Extending a lower bound as orbitals are added: two C–N π bonds and two lone pairs of the cyanate ion

The cyanate ion (CNO⁻, SMILES N#C[O-]). It lies along z. Bond lengths in Å: N–C 1.17. We keep 8 electrons in 6 localized RHF/6-31G* orbitals, and freeze the other 14. Filled in the mean field: 1 = sp(N), 2 = px(O), 3 = πx(N–C), 4 = πy(N–C). Empty: 5 = πx*(N–C), 6 = πy*(N–C).

Let a_p and b_p remove an up and a down electron from orbital p, and E_pq = a_p†a_q + b_p†b_q. Then H = Σ h_pq E_pq + ½ Σ (pq|rs) (E_pq E_rs − δ_qr E_ps) is defined by these rounded integrals, with h_pq = h_qp and (pq|rs) = (qp|rs) = (rs|pq). Any others are set to zero. That can drop small repulsion integrals, apart from their mean field, which we add to h. With that and the rounding, this H is only a model of the active space. Energies are in millihartree.
h11 = −3410, h22 = −2465, h33 = −3223, h44 = −3223, h55 = −2694, h66 = −2724, h23 = −27, h25 = 202, h35 = −264, h46 = −269
(11|11) = 737, (11|22) = 208, (11|33) = 502, (11|44) = 502, (11|55) = 437, (11|66) = 437, (22|22) = 690, (22|33) = 280, (22|44) = 275, (22|55) = 398, (22|66) = 380, (33|33) = 543, (33|44) = 497, (33|55) = 495, (33|66) = 462, (44|44) = 543, (44|55) = 462, (44|66) = 495, (55|55) = 529, (55|66) = 490, (66|66) = 529
(12|12) = 3, (13|13) = 48, (14|14) = 48, (15|15) = 44, (16|16) = 44, (23|23) = 11, (25|25) = 72, (26|26) = 6, (34|34) = 23, (35|35) = 129, (36|36) = 13, (45|45) = 13, (46|46) = 129, (56|56) = 20
(11|23) = −35, (11|25) = −63, (11|35) = 152, (11|46) = 152, (22|23) = 15, (22|25) = 122, (22|35) = −72, (22|46) = −67, (33|23) = −10, (33|25) = −66, (33|35) = 54, (33|46) = 46, (44|23) = −8, (44|25) = −58, (44|35) = 46, (44|46) = 54, (55|23) = 10, (55|25) = −38, (55|35) = −15, (55|46) = −11, (66|23) = 8, (66|25) = −31, (66|35) = −11, (66|46) = −15
(12|13) = −10, (12|15) = −11, (13|15) = 43, (14|16) = 43, (23|25) = −5, (23|35) = −35, (23|46) = −28, (24|36) = −4, (24|45) = −4, (25|35) = −7, (25|46) = −9, (26|34) = −4, (26|56) = −4, (34|36) = 4, (34|45) = 4, (34|56) = 17, (35|46) = 103, (36|45) = 13, (36|56) = −2, (45|56) = −2

We have numbered the empty orbitals roughly in order of falling occupation, from a preliminary diagonalization of the whole active space. We begin with orbitals 1 to 5, dropping every term of H that has another, and then bring back orbital 6. H, E₀, the operators and the sums over orbitals always refer to the orbitals kept so far.

E₀ is the lowest energy of this finite-basis H for 8 electrons with total spin 0. ⟨H⟩ is linear in the moments γ_pq = ⟨E_pq⟩ and Γ(pq|rs) = ⟨E_pq E_rs⟩ − δ_qr γ_ps, the spin-free one- and two-electron reduced density matrices (RDMs). As H is real, we can take the state to be real, with γ_pq = γ_qp and Γ(pq|rs) = Γ(rs|pq) = Γ(qp|sr). Minimizing ⟨H⟩ over all values of the moments that meet a chosen set of necessary conditions is a semidefinite program, and gives a lower bound (the variational 2-RDM method, or bootstrap).

Our operators are the excitations E_pq, the triplet excitations M_pq = √6 b_p†a_q, the singlet pairs S_pq = b_q a_p + b_p a_q, the triplet pairs T_pq = √6 a_q a_p, the hole pairs S† and T†, and c_p = √2 a_p and c†. The square roots only clear fractions. Averaging a state over all directions of its spin leaves γ and Γ unchanged, so we always do so, for trial states too. Then γ and Γ determine the averages of our operators' products. Normal ordering gives
⟨E_pq†E_rs⟩ = δ_pr γ_qs + Γ(qp|rs)
⟨M_pq†M_rs⟩ = 3δ_pr γ_qs − Γ(qp|rs) − 2Γ(qs|rp)
⟨S_pq†S_rs⟩ = Γ(pr|qs) + Γ(ps|qr)
⟨T_pq†T_rs⟩ = Γ(pr|qs) − Γ(ps|qr)
For holes, add 2δ_pq w_rs + 2δ_rs w_pq − δ_ps w_rq − δ_rq w_ps to each Γ(pq|rs), where w = δ − γ.

The N-representability conditions that we impose are:
- Sum rules, two for the number of electrons and one for the total spin: Σ γ_pp = 8, Σ_r Γ(pq|rr) = 7γ_pq and Σ_r Γ(pr|rq) = −2γ_pq.
- Box bounds: 0 ≤ γ_pp ≤ 2, 0 ≤ Γ(pp|qq) ≤ 4, and any other γ is within ±1 and Γ within ±2.
- ⟨A†A⟩ ≥ 0 for each single operator A above.
- The square O†O has ⟨O†O⟩ ≥ 0 for every real combination O of the operators in a chosen basis, so that their moment matrix ⟨A†B⟩ is positive semidefinite. It has a block for each type of operator, and the constant 1 counts as type E. Complete blocks give the P (S, T), Q (S†, T†) and G (E, M) conditions. With only two holes, as at the start, Q alone would already be exact.

This H is small enough to diagonalize, so we do that first. To make a trial state, we take the main kets of the exact lowest state, and optimize and round their amplitudes. This trial state, which we don't normalize, gives an upper bound. In its kets, pq creates the singlet pair a_p†b_q† + a_q†b_p†, and pp creates a_p†b_p†.
ψ = 200|11 22 33 44⟩ − 25|11 22 44 55⟩ − 9|11 33 44 55⟩ − 5|22 33 44 55⟩ − 4|11 23 44 55⟩ − 3|11 22 35 44⟩ − 2|11 22 33 55⟩
Its energy is U ≈ −13360.127, and its correlation energy, counted from its first ket, is 21. The orbitals hold 2.00, 2.00, 1.97, 2.00 and 0.04 electrons, each rounded separately. By the gap we mean U minus the lower bound, and by a gain or loss a rise or fall of the lower bound. We also solve with complete blocks beforehand, and use that bound and E₀ to judge our progress and decide when to stop.

We start with these operators in the basis:
Complete blocks: S, T, T†
The bound is then −14200.

At each step we look for single operators or small groups that would rule out the current minimizer, and shortlist them, mainly by cheap estimates that use ψ. We try each candidate by solving again, and keep the one that raises the bound most per operator. Those that we show or work through are picked afterwards: the winner, and a sample that favours large gains and violations. Choices are made before rounding, and ties or very near ties are broken arbitrarily. Gains, losses and computed bounds follow from the rounded gaps, so a very small gain or loss shows as zero. Moments, matrix entries, weights and other diagnostics are each rounded from unrounded values, so they can disagree in the last digits, or show as zero when small. Numbers are computed in floating point unless they are called proved. Proved bounds are rounded outwards, and the windows between them come from the printed numbers, as do percentages. By the minimizer we mean the optimal moments, taken near their analytic centre if they aren't unique.

In tables, O combines the new operators, and perhaps some already in the basis, so that its square has a negative average at the minimizer.

Steps 1 to 7, showing only what we keep:
step | gap | add | O | ⟨O†O⟩ | in ψ | gain
1 | 840 | M22, M23, M25 | M22 − 0.9 M23 − 0.7 M25 | −15 | <0.1 | 371
2 | 469 | M11, M35 | M11 − M35 | −4.0 | 0.09 | 177
3 | 291.7 | M32 | M32 + 0.9 M23 | −5.1 | 0.04 | 84.1
4 | 207.6 | M53 | M35 − 0.5 M53 | −1.8 | 0.83 | 27.8
5 | 179.8 | S11†, S44† | S11† + S44† | −7.2 | <0.01 | 37.5
6 | 142.3 | S33† | S11† + S33† | −5.9 | 0.09 | 55.3
7 | 87.0 | S35† | S11† + S35† | −1.9 | <0.01 | 28.2

The dual solution is a certificate: it writes ⟨H⟩ as the bound plus nonnegative terms, such as weighted squares. A term's slack is its value in ψ, so the slacks add up to the gap and show where the bound, or ψ, falls short. In a tight certificate, an operator's square can therefore have a large weight only if the operator nearly annihilates ψ. A certificate's split into squares isn't unique, so squares that we quote in different places can come from different splits. If a square averages to −v at the minimizer, forcing it up to zero should raise the bound by about kv²/2, where k is its stiffness. A new operator often gains more than that, since it allows other squares too. One extra solve gives the stiffness of every square: 1/k = gᵀ(∇²Φ)⁻¹g, where g is the gradient of that average with respect to the independent moments, and Φ = −μ Σ log det is the interior-point solver's barrier, summed over the blocks and scalar inequalities, at the central path's point with μ = gap/200. These estimates can be a poor guide, so we leave them out at steps where box bounds account for much of the gap.

Step 8. The gap is 58.8. We try 22 candidates, and show 11.
Slack in each block or other part of the certificate, leaving out any that rounds to zero: single operators 1, M 5, S 52, S† 1.
Terms with most slack, taking at most one from each block: the square of S35 − 0.94 S25 − 0.78 S23 + 0.6 S11 + … with weight 12 has 32.
(a) The minimizer has γ25 = 0.26 (0.00 in ψ; coefficient 404 in ⟨H⟩, counting every term with this moment), Γ(25|25) = −0.47 (−0.09 in ψ; coefficient 72 in ⟨H⟩), Γ(22|55) = 0.27 (0.07 in ψ), γ22 = 1.90, γ55 = 0.24, Γ(22|22) = 1.80, Γ(22|25) = 0.169 and Γ(25|52) = −0.14. For O = M25 − 0.7 M22 − 0.3 M52,
⟨O†O⟩ = [3γ55 − 2Γ(22|55) − Γ(25|52)] + 0.49[3γ22 − 3Γ(22|22)] + 0.09[3γ22 − 2Γ(22|55) − Γ(25|52)] − 1.4[3γ25 − 3Γ(22|25)] + 1.8Γ(25|25) − 1.26Γ(22|25) = 0.32 + 0.15 + 0.48 − 0.38 − 0.85 − 0.21 = −0.49, against 0.39 in ψ.
Adding M52 would give the enlarged matrix the lowest eigenvalue −0.37, whose eigenvector's square has stiffness 130, which suggests a gain of 8.9. It gains 15.4.
(b) The minimizer has Γ(12|13) = 1.03 (0.00 in ψ; coefficient −20 in ⟨H⟩) and Γ(12|12) = 0.65 (0.00 in ψ; coefficient 3 in ⟨H⟩). For A = M21, B = M13 and C = M12,
⟨A†A⟩ = 3γ11 − 2Γ(11|22) − Γ(12|21) = 0.29
⟨A†B⟩ = −3Γ(12|13) = −3.09, ⟨B†B⟩ = 3γ33 − 2Γ(11|33) − Γ(13|31) = 0.02
⟨A†C⟩ = −3Γ(12|12) = −1.96, ⟨B†C⟩ = 3γ23 − 2Γ(11|23) − Γ(12|31) = 0.00, ⟨C†C⟩ = 3γ22 − 2Γ(11|22) − Γ(12|21) = 0.00
So O = A + 0.9B + 0.6C has ⟨O†O⟩ = −7.6, against 0.02 in ψ.
Adding M12, M13 and M21 would give eigenvalue −3.5 and stiffness 7.6, so we expect 47. They gain 15.9, though none of them helps alone.
(c) The minimizer has Γ(12|13) = 1.03 (0.00 in ψ; coefficient −20 in ⟨H⟩), γ11 = 1.99, γ33 = 1.91, Γ(11|11) = 1.99, Γ(22|33) = 3.67 and Γ(23|32) = −1.76. For O = S11† − S23†,
⟨O†O⟩ = [4 − 4γ11 + 2Γ(11|11)] + [2 − γ22 − γ33 + Γ(22|33) + Γ(23|32)] − 4Γ(12|13) = 0.02 + 0.10 − 4.12 = −4.00, against 0.01 in ψ.
Adding S23† would give eigenvalue −2.2 and stiffness 22, so we expect 53. It gains 16.2.
Gains from other candidates: E12, E13 and E21 → 15.3; E12 and E31 → 10.7; E24 and E42 → 3.3; M12 and M21 → 2.3; M24 and M42 → 3.5; M55 → 7.4; S22† → 9.7; S55† → 14.7.
We keep S23†, which puts a singlet pair into px(O) and πx(N–C). Since S23† puts an electron into the nearly full px(O), it nearly annihilates ψ, and its square averages to only 0.0016 there. The new certificate has S23† in the square of S35† − 0.16 S23† + 0.16 S11† + 0.07 S33† + …, with weight 176, and its cross terms with S23† supply −18 of the coefficient −20 of Γ(12|13) in ⟨H⟩.

Step 9. The gap is 42.6. We try 22 candidates, and show 12.
(a) The minimizer has Γ(15|15) = −0.47 (−0.05 in ψ; coefficient 44 in ⟨H⟩), γ11 = 1.98, γ33 = 1.90, γ55 = 0.25, Γ(11|11) = 1.97, Γ(13|13) = 0.00, Γ(33|33) = 1.84, Γ(35|35) = −0.39 and Γ(55|55) = 0.25. For O = S11† + 0.7 S33† + 0.4 S55†,
⟨O†O⟩ = [4 − 4γ11 + 2Γ(11|11)] + 0.49[4 − 4γ33 + 2Γ(33|33)] + 0.16[4 − 4γ55 + 2Γ(55|55)] + 2.8Γ(13|13) + 1.6Γ(15|15) + 1.12Γ(35|35) = 0.02 + 0.04 + 0.56 + 0.00 − 0.75 − 0.44 = −0.57, against 0.32 in ψ.
Adding S55† would give eigenvalue −0.56 and stiffness 86, so we expect 13. It gains 22.2.
(b) The minimizer has Γ(25|44) = 0.62 (0.00 in ψ; coefficient −116 in ⟨H⟩). For A = E25, B = E44 and C = E22,
⟨A†A⟩ = γ55 + Γ(25|52) = 0.11
⟨A†B⟩ = Γ(25|44) = 0.62, ⟨B†B⟩ = γ44 + Γ(44|44) = 3.91
⟨A†C⟩ = γ25 + Γ(22|25) = 0.36, ⟨B†C⟩ = Γ(22|44) = 3.76, ⟨C†C⟩ = γ22 + Γ(22|22) = 3.68
So O = A − 0.8B + 0.7C has ⟨O†O⟩ = −0.28, against 0.051 in ψ.
Adding E22, E25 and E44 would give eigenvalue −0.13 and stiffness 1000, so we expect 8.5. They gain 8.3.
(c) The minimizer has Γ(24|24) = 1.41 (0.00 in ψ; coefficient 0 in ⟨H⟩), γ22 = 1.89, γ44 = 1.97, Γ(22|22) = 1.79 and Γ(44|44) = 1.94. For O = S22† − S44†,
⟨O†O⟩ = [4 − 4γ22 + 2Γ(22|22)] + [4 − 4γ44 + 2Γ(44|44)] − 4Γ(24|24) = 0.02 + 0.00 − 5.64 = −5.62, against less than 0.01 in ψ.
Adding S22† would give eigenvalue −3.6 and stiffness 1.2, so we expect 7.8. It gains 13.6.
Gains from other candidates: E24 and E42 → 0.8; E25, E44 and E52 → 5.4; E42 and E45 → 5.5; M12 and M21 → 3.7; M24 and M42 → 0.8; M42 and M45 → 12.0; M52 → 17.4; M55 → 11.7; S25† → 10.8.
We keep S55†, which puts a singlet pair into πx*(N–C). To see why S33† and S55† go together, note that S33†|11 22 44 55⟩ = S55†|11 22 33 44⟩. These kets have amplitudes −25 and 200 in ψ, so they cancel in S33† + 0.12 S55†. Its square averages to 0.00010 in ψ, against 0.061 for S33† alone. The new certificate has S55† in the square of S11† + 0.94 S33† − 0.49 S35† + 0.2 S55† + …, with weight 45, and its cross terms with S55† supply 37 of the coefficient 44 of Γ(15|15) in ⟨H⟩.

Steps 10 and 11, showing only what we keep:
step | gap | add | O | ⟨O†O⟩ | in ψ | gain
10 | 20.42 | S22† | S22† − S44† | −0.70 | 0.005 | 14.40
11 | 6.02 | S25† | S11† − S25† | −0.79 | 0.002 | 5.82

With 15 operators added, the gap is 0.204. We stop here, and accept this gap against the 0.037 that complete blocks would leave. We try removing each operator in turn, and drop 21 that add little. We keep these, with a gap of 0.204:
Block M: M11, M22, M23, M25, M32, M35, M53
Block S: S11, S22, S23, S25, S33, S35, S44, S55
Block S†: S11†, S22†, S23†, S25†, S33†, S35†, S44†, S55†
Block T†: all but T12†, T13†, T14† and T15†

The sum-of-squares certificate for the conditions that we chose, rounded to rational numbers and verified in exact arithmetic, proves E₀ ≥ −13360.331.

With the trial state, we have proved −13360.331 ≤ E₀ ≤ −13360.126, a window of 0.205, or 1.0% of ψ's correlation energy. Our earlier diagonalization gave E₀ ≈ −13360.164, so the lower bound is off by 0.167 and the upper by 0.038.

Now bring back orbital 6, πy*(N–C). That can lower E₀, so the last lower bound need not hold.

As before, we first diagonalize H, solve with complete blocks, and make a trial state:
ψ = 200|11 22 33 44⟩ − 21|11 22 44 55⟩ − 20|11 22 33 66⟩ − 11|11 22 35 46⟩ − 9|11 33 44 55⟩ − 5|22 33 44 55⟩ − 5|22 33 44 66⟩ + 4|11 22 34 56⟩ + 4|11 22 55 66⟩ − 3|11 22 33 46⟩ − 3|11 22 35 44⟩ − 3|11 23 44 55⟩ − 2|11 22 33 55⟩ − 2|11 22 35 66⟩ − 2|11 22 44 66⟩ − 2|11 22 46 55⟩ + 2|11 25 33 46⟩ − |11 23 46 55⟩ + |11 25 33 66⟩ − |22 33 46 55⟩ − |22 35 44 66⟩
Its energy is U ≈ −13397.592, and its correlation energy, counted from its first ket, is 59. The orbitals hold 2.00, 2.00, 1.96, 1.96, 0.05 and 0.04 electrons, each rounded separately.

With the basis that we have, the bound is −17887.

No operator in the basis acts on the new orbital yet. So for as long as box bounds account for over 30% of the gap, we try whole classes of operators that do, and keep the class that gains most per operator if it closes at least a fifth of the gap. The gap is 4489.
Terms with most slack: 226(2 + Γ(11|46)) has 444; 212(2 − Γ(22|46)) has 432.
The off-diagonal moments that lower the minimizer's energy most, relative to ψ, are Γ(11|46) = −2 (−0.04 in ψ; coefficient 304 in ⟨H⟩), Γ(11|35) = −2 (−0.04 in ψ; coefficient 304 in ⟨H⟩) and Γ(35|64) = −2 (0.05 in ψ; coefficient 206 in ⟨H⟩).
add | gain
E16, E26, E36, E46, E56 | 179
E16, E26, E36, E46, E56, E61, E62, E63, E64, E65, E66 | 803
E61, E62, E63, E64, E65 | 121
M16, M26, M36, M46, M56 | 733
M16, M26, M36, M46, M56, M61, M62, M63, M64, M65, M66 | 1798
M61, M62, M63, M64, M65 | 426
S16, S26, S36, S46, S56, S66 | 1001
S16†, S26†, S36†, S46†, S56†, S66† | 990
T16, T26, T36, T46, T56 | 423
T16†, T26†, T36†, T46†, T56† | 220
We keep S16, S26, S36, S46, S56 and S66.

We try the classes once more, but the one that gains most per operator would close less than a fifth of the gap, so we leave it out.

Step 1. The gap is 3488. We try 23 candidates, and show 9.
add | O | ⟨O†O⟩ | in ψ | gain
E11, E35, E46 | E35 + E46 + 0.6 E11 | −7.2 | 1.6 | 819
E35, E46 | E35 + E46 | −3.8 | 0.22 | 378
M44 | M35 + M44 | −4.2 | 0.13 | 199
M46 | M11 − M46 | −12 | 0.1 | 479
M64 | M11 − M64 + 0.9 M35 | −18 | 5.7 | 388
S14 | S16 + 0.8 S14 | −4.9 | 1.3 | 268
S24 | S36 − 0.8 S24 | −5.1 | 1.3 | 61
S36†, S45† | S36† + S45† | −8.0 | 0.08 | 136
T13†, T15† | T13† + T15† | −8.4 | <0.01 | 612
We keep M46, which moves an electron from πy*(N–C) to πy(N–C) and flips its spin. Since M46 puts an electron into the nearly full πy(N–C), it nearly annihilates ψ, and its square averages to only 0.063 there. The new certificate has M46 in the square of M46 − 0.4 M11 − 0.17 M35 − 0.13 M53 + …, with weight 49, and its cross terms with M46 supply 78 of the coefficient 86 of Γ(14|61) in ⟨H⟩.

Step 2. The gap is 3009. We try 22 candidates, and show 11.
Slack by part: box bounds 2838, single operators 13, M 11, S 123, S† 22, T† 2.
Terms with most slack: 209(2 − Γ(22|46)) has 426; 189(2 + Γ(35|64)) has 388.
(a) The minimizer has Γ(34|63) = −1.88 (0.02 in ψ; coefficient 8 in ⟨H⟩), Γ(33|46) = −2 (−0.04 in ψ; coefficient 92 in ⟨H⟩), γ33 = 1.81, γ66 = 0.30, Γ(33|33) = 1.73, Γ(44|66) = 0.55 and Γ(46|64) = −0.30. For O = M33 − M46,
⟨O†O⟩ = [3γ33 − 3Γ(33|33)] + [3γ66 − 2Γ(44|66) − Γ(46|64)] + 2[Γ(33|46) + 2Γ(34|63)] = 0.24 + 0.10 − 11.52 = −11.18, against 0.1 in ψ.
Adding M33 would constrain Γ(33|46), whose box-bound term has slack 25. It gains 39.
(b) The minimizer has Γ(23|46) = 2 (0.00 in ψ; coefficient −56 in ⟨H⟩) and Γ(26|43) = −0.98 (0.00 in ψ; coefficient −8 in ⟨H⟩). For A = T24† and B = T36†,
⟨A†A⟩ = 6 − 3γ22 − 3γ44 + Γ(22|44) − Γ(24|42) = 0.01
⟨A†B⟩ = Γ(23|46) − Γ(26|43) = 2.98, ⟨B†B⟩ = 6 − 3γ33 − 3γ66 + Γ(33|66) − Γ(36|63) = 0
So O = A − B has ⟨O†O⟩ = −6.0, against 0.09 in ψ.
Adding T36† would constrain Γ(35|64), Γ(23|46) and Γ(33|46), whose box-bound terms have slack 388 + 104 + 25 = 517. It gains 437.
Gains from other candidates: E11, E35 and E46 → 748; M55 → 41; M66 → 186; S34 → 105; S45 → 201; S46† → 45; S66† → 38; T36 and T45 → 250; T46† → 15.
We keep T36†, which puts a triplet pair into πx(N–C) and πy*(N–C).

Step 3. The gap is 2572. We try 21 candidates, and show 10.
(a) The minimizer has Γ(22|46) = 2 (−0.04 in ψ; coefficient −134 in ⟨H⟩) and Γ(24|62) = −0.99 (0.02 in ψ; coefficient 0 in ⟨H⟩). For A = T24† and B = T26†,
⟨A†A⟩ = 6 − 3γ22 − 3γ44 + Γ(22|44) − Γ(24|42) = 0.00
⟨A†B⟩ = −3γ46 + Γ(22|46) − Γ(24|62) = 2.97, ⟨B†B⟩ = 6 − 3γ22 − 3γ66 + Γ(22|66) − Γ(26|62) = 0
So O = A − B has ⟨O†O⟩ = −5.9, against 0.02 in ψ.
Adding T26† would constrain Γ(22|46), Γ(23|64) and Γ(25|64), whose box-bound terms have slack 406 + 104 + 36 = 546. It gains 443.
(b) The minimizer has Γ(34|63) = −1.93 (0.02 in ψ; coefficient 8 in ⟨H⟩) and Γ(35|46) = −2 (−0.25 in ψ; coefficient 206 in ⟨H⟩). For A = T34†, B = T36† and C = T56†,
⟨A†A⟩ = 6 − 3γ33 − 3γ44 + Γ(33|44) − Γ(34|43) = 0.00
⟨A†B⟩ = −3γ46 + Γ(33|46) − Γ(34|63) = −0.05, ⟨B†B⟩ = 6 − 3γ33 − 3γ66 + Γ(33|66) − Γ(36|63) = 0.68
⟨A†C⟩ = Γ(35|46) − Γ(36|45) = −2.44, ⟨B†C⟩ = −3γ35 + Γ(35|66) − Γ(36|65) = 2.57, ⟨C†C⟩ = 6 − 3γ55 − 3γ66 + Γ(55|66) − Γ(56|65) = 3.80
So O = A − 0.8B + 0.8C has ⟨O†O⟩ = −4.2, against 3.2 in ψ.
Adding T56† would constrain Γ(35|46), Γ(35|66), Γ(46|55), Γ(45|56) and Γ(25|46), whose box-bound terms have slack 337 + 206 + 197 + 54 + 35 = 829. It gains 409.
(c) The minimizer has Γ(46|55) = 2 (0.01 in ψ; coefficient −22 in ⟨H⟩), Γ(45|56) = 2 (−0.01 in ψ; coefficient −4 in ⟨H⟩), γ55 = 0.31, Γ(44|55) = 0.60, Γ(45|54) = −0.31, Γ(55|66) = 0.16 and Γ(56|65) = −0.08. For O = M45 + 0.9 M65,
⟨O†O⟩ = [3γ55 − 2Γ(44|55) − Γ(45|54)] + 0.81[3γ55 − 2Γ(55|66) − Γ(56|65)] − 1.8[Γ(45|56) + 2Γ(46|55)] = 0.04 + 0.56 − 10.80 = −10.20, against 0.1 in ψ.
Adding M45 and M65 would constrain Γ(46|55) and Γ(45|56), whose box-bound terms have slack 197 + 54 = 251. They gain 186, though neither helps alone.
Gains from other candidates: E46 and E55 → 143; M33, M55 and M64 → 128; M52 → 0; M55 → 84; S45 → 170; S46† → 53; T46† → 16.
We keep T26†, which puts a triplet pair into px(O) and πy*(N–C). The new certificate has T26† in the square of T26† − 0.87 T24† + 0.31 T36† − 0.24 T34† + …, with weight 73, and its cross terms with T26† supply −35 of the coefficient −56 of Γ(23|64) in ⟨H⟩.

Step 4. The gap is 2129. We try 21 candidates, and show 10.
Slack by part: box bounds 1834, single operators 7, M 14, S 228, S† 18, T† 28.
Terms with most slack: 173(2 + Γ(11|35)) has 340; 193(2 + Γ(35|46)) has 337; 158(2 − Γ(46|55)) has 314.
(a) The minimizer has γ46 = 0.60 (−0.02 in ψ; coefficient −538 in ⟨H⟩), Γ(44|44) = 1.29 (1.94 in ψ), γ66 = 1.01 (0.04 in ψ), γ44 = 1.51, Γ(44|46) = −0.26, Γ(44|66) = 1.04 and Γ(46|64) = −0.52. For O = S46† + 0.9 S44†,
⟨O†O⟩ = [2 − γ44 − γ66 + Γ(44|66) + Γ(46|64)] + 0.81[4 − 4γ44 + 2Γ(44|44)] + 1.8[2Γ(44|46) − 2γ46] = 0.00 + 0.44 − 3.10 = −2.66, against 0.05 in ψ.
Adding S46† would constrain Γ(34|56), whose box-bound term has slack 16. It gains 136.
(b) The minimizer has γ66 = 1.01 (0.04 in ψ) and Γ(25|66) = −2 (0.00 in ψ; coefficient −62 in ⟨H⟩). For A = T26† and B = T56†,
⟨A†A⟩ = 6 − 3γ22 − 3γ66 + Γ(22|66) − Γ(26|62) = 0.82
⟨A†B⟩ = −3γ25 + Γ(25|66) − Γ(26|65) = −3.66, ⟨B†B⟩ = 6 − 3γ55 − 3γ66 + Γ(55|66) − Γ(56|65) = 1.24
So O = A + 0.9B has ⟨O†O⟩ = −4.8, against 4.7 in ψ.
Adding T56† would constrain Γ(35|46), Γ(46|55), Γ(35|66), Γ(25|66) and 2 more, whose box-bound terms have slack 337 + 314 + 203 + 116 + 44 = 1014. It gains 790.
Gains from other candidates: E11, E35 and E64 → 597; M13 and M15 → 551; M14 and M16 → 520; M55 → 67; M66 → 92; S66† → 72; T14† and T16† → 452; T46† → 15.
We keep T56†, which puts a triplet pair into πx*(N–C) and πy*(N–C). The new certificate has T56† in the square of T36† − 0.77 T34† − 0.75 T56† − 0.59 T45† + …, with weight 111, and its cross terms with T56† supply 129 of the coefficient 206 of Γ(35|46) in ⟨H⟩.

Step 5. The gap is 1339. We try 17 candidates, and show 10.
Terms with most slack: the square of T36† − 0.73 T56† − 0.7 T34† − 0.56 T45† + … with weight 117 has 335; 137(2 − Γ(22|46)) has 279; 135(2 − Γ(46|55)) has 268.
Off the diagonal, the energy is lowered most by γ46 = 0.96 (−0.02 in ψ; coefficient −538 in ⟨H⟩), Γ(11|35) = −1.69 (−0.04 in ψ; coefficient 304 in ⟨H⟩) and γ35 = 0.58 (−0.02 in ψ; coefficient −528 in ⟨H⟩).
add | O | ⟨O†O⟩ | in ψ | gain
E46, E55 | E46 − 0.8 E55 | −2.1 | 0.09 | 155
M33 | M33 + 0.8 M46 | −1.4 | 0.10 | 21
M44 | M44 − 0.9 M46 | −5.6 | 0.08 | 163
M52 | M46 + 0.8 M52 | −6.3 | 3.8 | 43
M64 | M25 + 0.7 M64 | −6.0 | 2.9 | 69
S34, S45 | S45 − 0.9 S56 − 0.8 S34 | −6.8 | 1.0 | 358
S46† | S46† + 0.9 S44† | −3.8 | 0.05 | 169
S66† | S11† + S44† + 0.8 S66† | −2.1 | 1.8 | 46
T35, T46 | T35 + 0.9 T46 | −5.9 | 0.02 | 14
T13†, T15† | T13† + T15† | −7.8 | <0.01 | 150
We keep S34 and S45. The new certificate has S34 in the square of S56 − 0.76 S36 − 0.74 S45 + 0.59 S34 + …, with weight 99, and its cross terms with S34 supply 118 of the coefficient 206 of Γ(35|46) in ⟨H⟩.

Step 6. The gap is 981. We try 16 candidates, and show 7.
Terms with most slack: the square of T56† − 0.88 T36† + 0.87 T45† + 0.51 T34† + … with weight 78 has 430; 74(2 − Γ(22|46)) has 150; the square of S25 − 0.72 S23 + 0.28 S22 + 0.1 S55 + … with weight 68 has 96.
(a) The minimizer has Γ(26|45) = 2 (−0.02 in ψ; coefficient 0 in ⟨H⟩), Γ(25|46) = 0.75 (0.04 in ψ; coefficient −18 in ⟨H⟩), Γ(22|44) = 2.13 (3.91 in ψ), Γ(24|42) = −0.72, Γ(55|66) = 0.70 and Γ(56|65) = −0.27. For O = S56 − 0.8 S24,
⟨O†O⟩ = [Γ(55|66) + Γ(56|65)] + 0.64[Γ(22|44) + Γ(24|42)] − 1.6[Γ(25|46) + Γ(26|45)] = 0.43 + 0.90 − 4.40 = −3.07, against 1.2 in ψ.
Adding S24 would give eigenvalue −2.7 and stiffness 19, so we expect 69. It gains 209.
(b) The minimizer has Γ(14|16) = −0.50 (0.00 in ψ; coefficient 86 in ⟨H⟩) and γ66 = 0.76 (0.04 in ψ). For A = S11† and B = S46†,
⟨A†A⟩ = 4 − 4γ11 + 2Γ(11|11) = 0.00
⟨A†B⟩ = 2Γ(14|16) = −1.00, ⟨B†B⟩ = 2 − γ44 − γ66 + Γ(44|66) + Γ(46|64) = 0
So O = A + B has ⟨O†O⟩ = −2.0, against 0.03 in ψ.
Adding S46† would give eigenvalue −1.2 and stiffness 180, so we expect 130. It gains 72.
Gains from other candidates: E11, E22 and E46 → 279; E22 and E46 → 86; M33 → 15; M42 and M62 → 158; T46† → 16.
We keep S24, which takes a singlet pair from px(O) and πy(N–C). The new certificate has S24 in the square of S26 − 0.58 S24 + 0.17 S36 + 0.05 S56 + …, with weight 149, and its cross terms with S24 supply −9.0 of the coefficient −18 of Γ(25|46) in ⟨H⟩.

Step 7. The gap is 772. We try 15 candidates, and show 8.
Slack by part: box bounds 16, single operators 2, M 3, S 394, S† 5, T† 352.
(a) The minimizer has Γ(14|16) = −0.60 (0.00 in ψ; coefficient 86 in ⟨H⟩), γ11 = 1.97, γ44 = 1.77, γ66 = 0.63, Γ(11|11) = 1.95, Γ(44|66) = 0.81 and Γ(46|64) = −0.40. For O = S11† + S46†,
⟨O†O⟩ = [4 − 4γ11 + 2Γ(11|11)] + [2 − γ44 − γ66 + Γ(44|66) + Γ(46|64)] + 4Γ(14|16) = 0.02 + 0.01 − 2.40 = −2.37, against 0.03 in ψ.
Adding S46† would give eigenvalue −1.2 and stiffness 260, so we expect 187. It gains 71.
(b) The minimizer has Γ(45|56) = −0.96 (−0.01 in ψ; coefficient −4 in ⟨H⟩), γ55 = 0.53, Γ(46|55) = 0.80 and Γ(55|55) = 0.36. For O = M55 − 0.9 M46,
⟨O†O⟩ = [3γ55 − 3Γ(55|55)] + 0.81[3γ66 − 2Γ(44|66) − Γ(46|64)] + 1.8[2Γ(45|56) + Γ(46|55)] = 0.51 + 0.54 − 2.02 = −0.97, against 0.11 in ψ.
Adding M55 would give eigenvalue −0.87 and stiffness 38, so we expect 14. It gains 16.
Gains from other candidates: E11, E22 and E35 → 163; E11, E22 and E46 → 122; M13 and M15 → 138; M66 → 34; S66† → 54; T46† → 16.
We keep S46†, which puts a singlet pair into πy(N–C) and πy*(N–C). The new certificate has S46† in the square of S46† + 0.44 S11† + 0.16 S35† − 0.12 S44† + …, with weight 74, and its cross terms with S46† supply 23 of the coefficient 26 of Γ(36|54) in ⟨H⟩.

Step 8. The gap is 701. We try 13 candidates, and show 7.
Off the diagonal, the energy is lowered most by Γ(11|46) = −1.08 (−0.04 in ψ; coefficient 304 in ⟨H⟩), Γ(11|35) = −1.05 (−0.04 in ψ; coefficient 304 in ⟨H⟩) and γ35 = 0.47 (−0.02 in ψ; coefficient −528 in ⟨H⟩).
add | lowest eigenvector of the enlarged matrix | eigenvalue −v | eigenvector's square in ψ | k | kv²/2 | gain
M13, M15 | 0.7 M15 − 0.7 M13 | −3.0 | 0.01 | 50 | 225 | 158
M44 | 0.6 M44 − 0.4 M25 + 0.4 M35 − 0.3 M23 + … | −0.68 | 0.15 | 47 | 11 | 14
M52 | 0.9 M32 + 0.4 M52 − 0.3 M22 + 0.09 M46 + … | −0.94 | 1.2 | 72 | 32 | 22
M66 | 0.7 M66 − 0.5 M35 + 0.3 M25 + 0.2 M23 + … | −1.7 | 0.33 | 18 | 26 | 29
S13†, S15† | 0.7 S13† + 0.7 S15† | −1.0 | <0.01 | 310 | 155 | 142
T35, T46 | 0.7 T46 + 0.7 T35 | −3.3 | 0.01 | 3.8 | 21 | 13
T46† | 0.7 T35† + 0.7 T46† + … | −4.0 | <0.01 | 3.8 | 30 | 16
We keep M13 and M15. The new certificate has M13 in the square of M15 − 0.82 M13, with weight 54, and its cross terms with M13 supply 177 of the coefficient 304 of Γ(11|35) in ⟨H⟩.

Steps 9 to 18, showing only what we keep:
step | gap | add | O | ⟨O†O⟩ | in ψ | gain
9 | 543 | E11, E22, E46 | E46 − 0.8 E22 + 0.7 E11 | −2.8 | 0.11 | 234
10 | 309 | E53 | E46 + 0.6 E53 | −0.61 | 0.46 | 108
11 | 200.6 | E64 | E46 + 0.5 E64 + 0.4 E53 | −0.32 | 0.49 | 48.5
12 | 152.1 | E35 | E35 + 0.7 E46 + 0.4 E53 + 0.4 E64 | −0.77 | 0.19 | 61.2
13 | 90.9 | M12 | M12 + M15 | −3.2 | 0.01 | 37.1
14 | 53.8 | T46† | T35† + T46† | −8.0 | <0.01 | 15.9
15 | 37.9 | E55 | E46 − 0.7 E55 + 0.2 E64 | −0.17 | 0.075 | 12.4
16 | 25.50 | S66† | S11† + 0.2 S66† | −0.10 | 0.12 | 6.47
17 | 19.03 | E66 | E35 − 0.4 E66 + 0.1 E53 + 0.1 E64 | −0.022 | 0.0078 | 4.36
18 | 14.67 | E52 | E46 + 0.12 E53 − 0.1 E52 + 0.1 E64 | −0.024 | 0.017 | 2.82

With 28 operators added, the gap is 11.85. We stop here to keep the program small. We try removing each operator in turn, and drop S16, S23 and S24, which add little. The gap is then 11.98.

The sum-of-squares certificate for the conditions that we chose, rounded to rational numbers and verified in exact arithmetic, proves E₀ ≥ −13409.58. These are some of its main squares:
weight | operator | slack
209 | E46 + 0.66 E35 + 0.34 E11 − 0.31 E22 + … | 1.9
194 | S22† + 0.41 S25† + 0.2 S23† + 0.12 S33† + … | 0.6
108 | E35 + 0.27 E11 − 0.25 E22 − 0.16 E66 + … | 0.3
57 | S66 − 0.16 S46 + 0.14 S44 + 0.08 S55 + … | 0.5
38 | T45† + T36† + … | 0.3
Note that E22|11 22 33 44⟩ = E11|11 22 33 44⟩. So this ket of ψ is annihilated by E22 − E11. Its square averages to 0.014 in ψ, against 4.0 for E22 alone.

With the trial state, we have proved −13409.58 ≤ E₀ ≤ −13397.59, a window of 11.99, or 20% of ψ's correlation energy. Our earlier diagonalization gave E₀ ≈ −13397.85, so the lower bound is off by 11.73 and the upper by 0.26.

Here is a summary, with the gaps that complete blocks would leave, alone and with the T1 and T2 conditions (⟨O†O + OO†⟩ ≥ 0 for every cubic O):
orbitals | operators kept | gap | with P, Q and G | with T1 and T2 too
5 | 29 | 0.204 | 0.037 | 0.037
6 | 54 | 11.98 | 2.735 | 0.506